Relaxation rate of a kinetically constrained spin chain

In equilibrium the sites of an infinite chain independently hold 0 or 1, with probabilities 1/4 and 3/4. Site i is redrawn at rate 1 in the surroundings 0·00, 0·10, 0·11, 1·11 and at rate 2 in the surroundings 1·00, 1·01 (the dot is site i), and is frozen otherwise. Bound the generator's gap Δ.

All bounds are rounded outwards (lower ones down, upper ones up). The percentage width comes from the printed bounds.

Minus the generator is H = Σhᵢ, where hᵢ = g(1 − average over site i), and the rate g depends on the context, which is written with a dot for that site. A site with 11 on its right is always mobile, so that string can spread to free any site, and only constants are invariant.

On 2 free sites (in parentheses) between fixed ones, the slowest blocks of H are
0(00,01,10,11)00: [[6,−3,−3,0], [−1,4,0,−3], [−1,0,7,−6], [0,−1,−2,3]]/4, eigenvalues 0, 1, 3/2, 5/2
0(00,01,10,11)01: [[3,0,−3,0], [0,3,0,−3], [−1,0,7,−6], [0,−1,−2,3]]/4, characteristic polynomial x(x − 1)(2x² − 6x + 3), eigenvalues 0, (3 − √3)/2, 1, (3 + √3)/2
0(00,01,11)10: [[3,−3,0], [−1,4,−3], [0,−1,1]]/4, characteristic polynomial x(16x² − 32x + 13), eigenvalues 0, (4 − √3)/4, (4 + √3)/4
0(00,01,10,11)11: [[3,−3,0,0], [−1,4,0,−3], [0,0,3,−3], [0,−1,−1,2]]/4, eigenvalues 0, 1/2, 1, 3/2
1(00,01,10,11)00: [[9,−3,−6,0], [−1,1,0,0], [−2,0,8,−6], [0,0,−2,2]]/4, characteristic polynomial x(8x³ − 40x² + 49x − 8), eigenvalues 0, 0.192, 1.64, 3.16
1(00,01,10,11)10: [[9,−3,−6,0], [−1,4,0,−3], [−2,0,2,0], [0,−1,0,1]]/4, characteristic polynomial x(16x³ − 64x² + 59x − 8), eigenvalues 0, 0.163, 1.13, 2.71

On 3 free sites, the slowest blocks of H are
0(000,001,010,011,100,101,110,111)10: [[6,−3,0,0,−3,0,0,0], [−1,4,0,−3,0,0,0,0], [0,0,3,0,0,0,−3,0], [0,−1,0,4,0,0,0,−3], [−1,0,0,0,10,−3,−6,0], [0,0,0,0,−1,4,0,−3], [0,0,−1,0,−2,0,3,0], [0,0,0,−1,0,−1,0,2]]/4, characteristic polynomial x(16x² − 32x + 13)(128x⁵ − 896x⁴ + 2200x³ − 2320x² + 981x − 96), eigenvalues 0, 0.137, (4 − √3)/4, 0.883, 1.14, …
1(000,001,010,011,100,101,110,111)01: [[9,0,−3,0,−6,0,0,0], [0,9,0,−3,0,−6,0,0], [−1,0,7,−6,0,0,0,0], [0,−1,−2,6,0,0,0,−3], [−2,0,0,0,8,0,−6,0], [0,−2,0,0,0,2,0,0], [0,0,0,0,−2,0,8,−6], [0,0,0,−1,0,0,−2,3]]/4, eigenvalues 0, 0.150, 0.795, 1.04, 2.24, …
1(000,001,011,100,101,110,111)10: [[9,−3,0,−6,0,0,0], [−1,10,−3,0,−6,0,0], [0,−1,4,0,0,0,−3], [−2,0,0,11,−3,−6,0], [0,−2,0,−1,6,0,−3], [0,0,0,−2,0,2,0], [0,0,−1,0,−1,0,2]]/4, eigenvalues 0, 0.178, 1.06, 1.15, 1.89, …

Upper bounds. A test function Σₓe^(ikx)uₓ gives Δ ≤ f/S, its Dirichlet form over its variance, per site. Below, [w] is 1 where the string w occurs and 0 elsewhere. For u = [010101] at k = π, f sums probability × rate × |change|² over one direction of each move that contributes: 00(1→0)10101 81/65536 × 1/4 × 1; 0010(1→0)10101 0.000232 × 1/4 × 1; 01010(1→0)00 27/65536 × 1/4 × 1; 01010(1→0)100 81/262144 × 1/4 × 1; 01010(1→0)10100 0.0000579 × 1/4 × 1; 01010(1→0)10101 0.000174 × 1/4 × 4; 01010(1→0)1011 0.000695 × 1/4 × 1; 01010(1→0)11 243/65536 × 1/4 × 1; 11010(1→0)10101 0.000521 × 1/4 × 1; 110(1→0)10101 0.00278 × 1/4 × 1; 0101(1→0)11 243/16384 × 1/4 × 1. S is the Fourier sum of the covariances at all distances, and both come from unrounded values. The best few distinct bounds from each length of string, with k the best multiple of π/2 or π/3 for each u:
u | mean | covariance at distance 0, 1, … | k | S | f | Δ ≤
[0] | 1/4 | 3/16 | 0 | 3/16 | 3/16 | 1
[01] | 3/16 | 39/256, −9/256 | 0 | 21/256 | 21/256 | 1
[11] | 9/16 | 63/256, 27/256 | 0 | 117/256 | 27/64 | 12/13
[010] | 3/64 | 183/4096, −9/4096, 27/4096 | π | 255/4096 | 201/4096 | 67/85
[101] | 9/64 | 495/4096, −81/4096, 27/4096 | π | 711/4096 | 657/4096 | 73/79
[0101] | 9/256 | 0.0339, −81/65536, 351/65536, −81/65536 | π | 3249/65536 | 1179/32768 | 262/361
[01010] | 9/1024 | 0.00871, −0.0000772, 0.00157, −0.0000772, … | π | 0.01263 | 603/65536 | 0.729
[010101] | 27/4096 | 0.00655, −0.0000435, 0.00119, −0.0000435, … | π | 0.00957 | 0.00637 | 0.666
Optimizing u on 2, 3, 7, 9 sites (2, 4, 64, 256 parameters, 0.5 s) gives Δ ≤ 0.911, 0.683, 0.432, 0.393 at k = π.

Lower bounds. Let εₘ be the least nonzero level of m consecutive terms with the worst fixed boundary. Terms more than 2 apart commute, so their products are ≥ 0, and ‖h‖ ≤ 2. Squaring the block and adding its translates, as Knabe did, then gives Δ ≥ (mεₘ − 2² × 2)/(m − 2), which no length below makes positive. More flexibly, a semidefinite program makes Σᵢⱼhᵢhⱼ/(m − |i − j|) − γΣhᵢ/m + Y⊗1 − 1⊗Y ≥ 0 on the block, where Y acts on the excited states of m − 1 terms, within each class of strings that they connect. Over all translates Y cancels and only distant products are missing, so H² ≥ γH and Δ ≥ γ.
m | largest matrix | εₘ ≥ | that boundary | unknowns in Y | γ | seconds
3 | 8 | 0.1365 | 0…10 | 42 | fails (≈ −0.019) | 0.03
4 | 16 | 0.0974 | 1…10 | 210 | 0.0418 | 0.1
5 | 32 | 0.0881 | 0…10 | 930 | 0.0430 | 0.4
6 | 64 | 0.0742 | 1…10 | 3906 | 0.0431 | 12
7 | 128 | 0.0700 | 0…10 | – | not run | 0.07
8 | 256 | 0.0633 | 1…10 | – | not run | 0.5

What mattered at m = 5. Each version of that inequality is limited by a worst block state (uncertified), whose products at distance 0, 1, … add up to about the best γ, in units of its energy. With Y = 0 it has 1, 6, 7, 29, 57% of its energy on successive terms, whereas Y forces equal shares.
version | % of its energy in the leading contexts | products by distance | γ
Y = 0 | 0·00: 60, 1·00: 32, 1·11: 5, 0·10: 1, the rest: 2 | 1.323, −1.115, −0.481, 0.070, 0.003 | none
no products beyond distance 2 | 0·10: 59, 1·01: 28, 1·11: 8, 1·00: 2, the rest: 3 | 1.2990, −1.3217, 0.0629 | 0.0401
full | 0·10: 59, 1·01: 28, 1·11: 8, 1·00: 2, the rest: 3 | 1.3028, −1.3281, 0.0661, 0.0018, 0.0003 | 0.0430

So 0.0431 ≤ Δ ≤ 0.393, a width of 89% of the upper bound.